Two-sided bounds on the ionization energies of bromomethane

Bromomethane, H₃CBr, has C–Br in that order along the threefold axis z, and one H in the yz plane. It has C–H = 1.10 Å, C–Br = 1.95 Å and ∠HCBr = 108°. Ĥ is the Coulomb Hamiltonian of 12 electrons (32 more are frozen) in 9 orbitals: 9a₁² 5e⁴ 10a₁² 6e⁴ of Hartree–Fock (RHF) in cc-pVDZ, and the lowest 3 of the 4 virtual combinations closest to the STO-3G space. Its rounded integrals define a finite-basis problem, not the continuum one. Energies are in eV, with totals counted from E(RHF) = −2612.000 Eh. The Fock levels are 9a₁ −24.33 (41% on Br), 5e −16.48 (52% on C), 10a₁ −13.64 (60% on Br), 6e −10.83 (94% on Br), 11a₁ 7.71 (57% on C) and 7e 16.36 (53% on H). Percentages are uncertified weights of orbitals on sets of like atoms and, below, of vectors in excitations i → a of the RHF determinant (only the largest are listed).

ψ is the lowest of 1292 ¹A′ states (in Cs). Bound the vertical ionization energies I₁ ≤ I₂ ≤ …, counted within each symmetry, to ²A″ and ²A′ states of H₃CBr⁺ in the same orbitals, with trial spaces of up to n + 1 holes and n particles (1h, 2h1p, …) and sharp floors under higher levels. Bounds are rounded outwards. Widths are taken from the printed bounds; other table entries, intermediate steps and diagnostics use unrounded values.

As exceptions, the intervals for I + ε and comparisons between bounds come from the printed numbers. In the tables, the Ritz value θ₁ is an upper bound, and so is rounded up.

A converged Temple bound fixes ψ's energy at −1.2042. Counted from there, Ritz values θ_j are upper bounds on I_j. Let W be the Gram matrix of their residuals, with W₁₁ = σ₁². Let β_m be level m + 1, rounded down after an untimed diagonalization and proved by a Cholesky factorization, so that I_(m+1) ≥ β_m. If θ_m < β_m, the eigenvalues of the m×m matrix θ_j δ_jk − W_jk/√((β_m − θ_j)(β_m − θ_k)) are lower bounds on I₁ to I_m (Lehmann; Temple for m = 1).

²A″ has 3000 states, beginning with 95% 6e hole, 90% 5e hole, 81% 6e² → 11a₁ and 67% 6e² → 11a₁, and β₁ = 15.30, β₂ = 19.80 and β₃ = 19.91. The bare 6e hole has θ = 10.829 + 1.204, and 18% of its variance is from 2h1p terms; its largest part is 40% 5e² 6e → 7e². At 2h1p, θ₁ = 11.396, θ₂ = 16.104, W₁₁ = 46.27, W₂₂ = 31.66 and |W₁₂| = 2.953. Temple gives I₁ ≥ 11.396 − 46.27/(15.30 − 11.396) ≈ −0.46. For m = 2 the diagonal is 11.396 − 46.27/8.404 = 5.89 and 16.104 − 31.66/3.696 = 7.54, and the coupling 2.953/√(8.404×3.696) = 0.530, so I₁ ≥ 5.73 and I₂ ≥ 7.69.
space | size | ms | θ₁ | σ₁ | I₁ ≥ (m = 1) | I₁ ≥ (m = 2) | I₁ ≥ (m = 3) | I₂ without β₁
1h | 2 | 11 | 12.04 | 7.90 | −7.09 | −14.02 | – | [4.00, 17.69]
2h1p | 54 | 18 | 11.40 | 6.80 | −0.46 | 5.73 | – | [7.69, 16.11]
3h2p | 396 | 22 | 10.42 | 1.90 | 9.67 | 10.02 | – | [14.45, 15.38]
4h3p | 1292 | 180 | 10.39 | 1.21 | 10.08 | 10.22 | −75.11 | [15.14, 15.32]
5h4p | 2358 | 990 | 10.3640 | 0.214 | 10.3546 | 10.3590 | 10.3591 | [15.3036, 15.3074]
6h5p | 2898 | 2000 | 10.3636 | 0.0837 | 10.3621 | 10.3628 | 10.3628 | [15.3069, 15.3072]
At 2h1p, m = 2 is 2.1 times as tight as Temple. At 4h3p, m = 3 is 280 times looser than Temple.

²A′ has 3048 states, beginning with 95% 6e hole, 96% 10a₁ hole, 90% 5e hole and 67% 6e² → 11a₁, and β₁ = 13.34, β₂ = 15.30 and β₃ = 19.91. The bare 6e hole has θ = 10.829 + 1.204, and 18% of its variance is from 2h1p terms; its largest part is 40% 5e² 6e → 7e². At 3h2p, Temple gives I₁ ≥ 10.413 − 1.895²/(13.34 − 10.413) ≈ 9.18.
space | size | ms | θ₁ | σ₁ | I₁ ≥ (m = 1) | I₁ ≥ (m = 2) | I₁ ≥ (m = 3) | I₂ without β₁ | I₃ without β₂
1h | 4 | 17 | 12.04 | 7.90 | −35.75 | −109 | −12.46 | [3.69, 14.85] | [4.11, 17.69]
2h1p | 60 | 16 | 11.40 | 6.80 | −12.41 | −16.87 | 5.82 | [7.85, 14.14] | [7.92, 16.11]
3h2p | 408 | 24 | 10.42 | 1.90 | 9.18 | 9.67 | 10.03 | [12.99, 13.38] | [14.47, 15.38]
4h3p | 1312 | 190 | 10.39 | 1.21 | 9.88 | 10.08 | 10.22 | [13.22, 13.36] | [15.14, 15.32]
5h4p | 2388 | 1100 | 10.3640 | 0.214 | 10.3485 | 10.3546 | 10.3591 | [13.3387, 13.3411] | [15.3036, 15.3074]
6h5p | 2940 | 2300 | 10.3636 | 0.0837 | 10.3612 | 10.3621 | 10.3628 | [13.3406, 13.3410] | [15.3069, 15.3072]
At 2h1p, m = 3 is 4.3 times as tight as Temple.

The best bounds, including those from β, compare with Koopmans' theorem (ε is the Fock level, as rounded) as follows, for the distinct tabulated levels enclosed to within 2 eV:
state | largest part | I | width/I | Koopmans' −ε | I + ε
1 ²A″ | 95% 6e hole | [10.3628, 10.3636] | 0.0077% | 10.83 | [−0.4672, −0.4664]
2 ²A′ | 96% 10a₁ hole | [13.3406, 13.3410] | 0.0030% | 13.64 | [−0.2994, −0.2990]
2 ²A″ | 90% 5e hole | [15.3069, 15.3072] | 0.0020% | 16.48 | [−1.1731, −1.1728]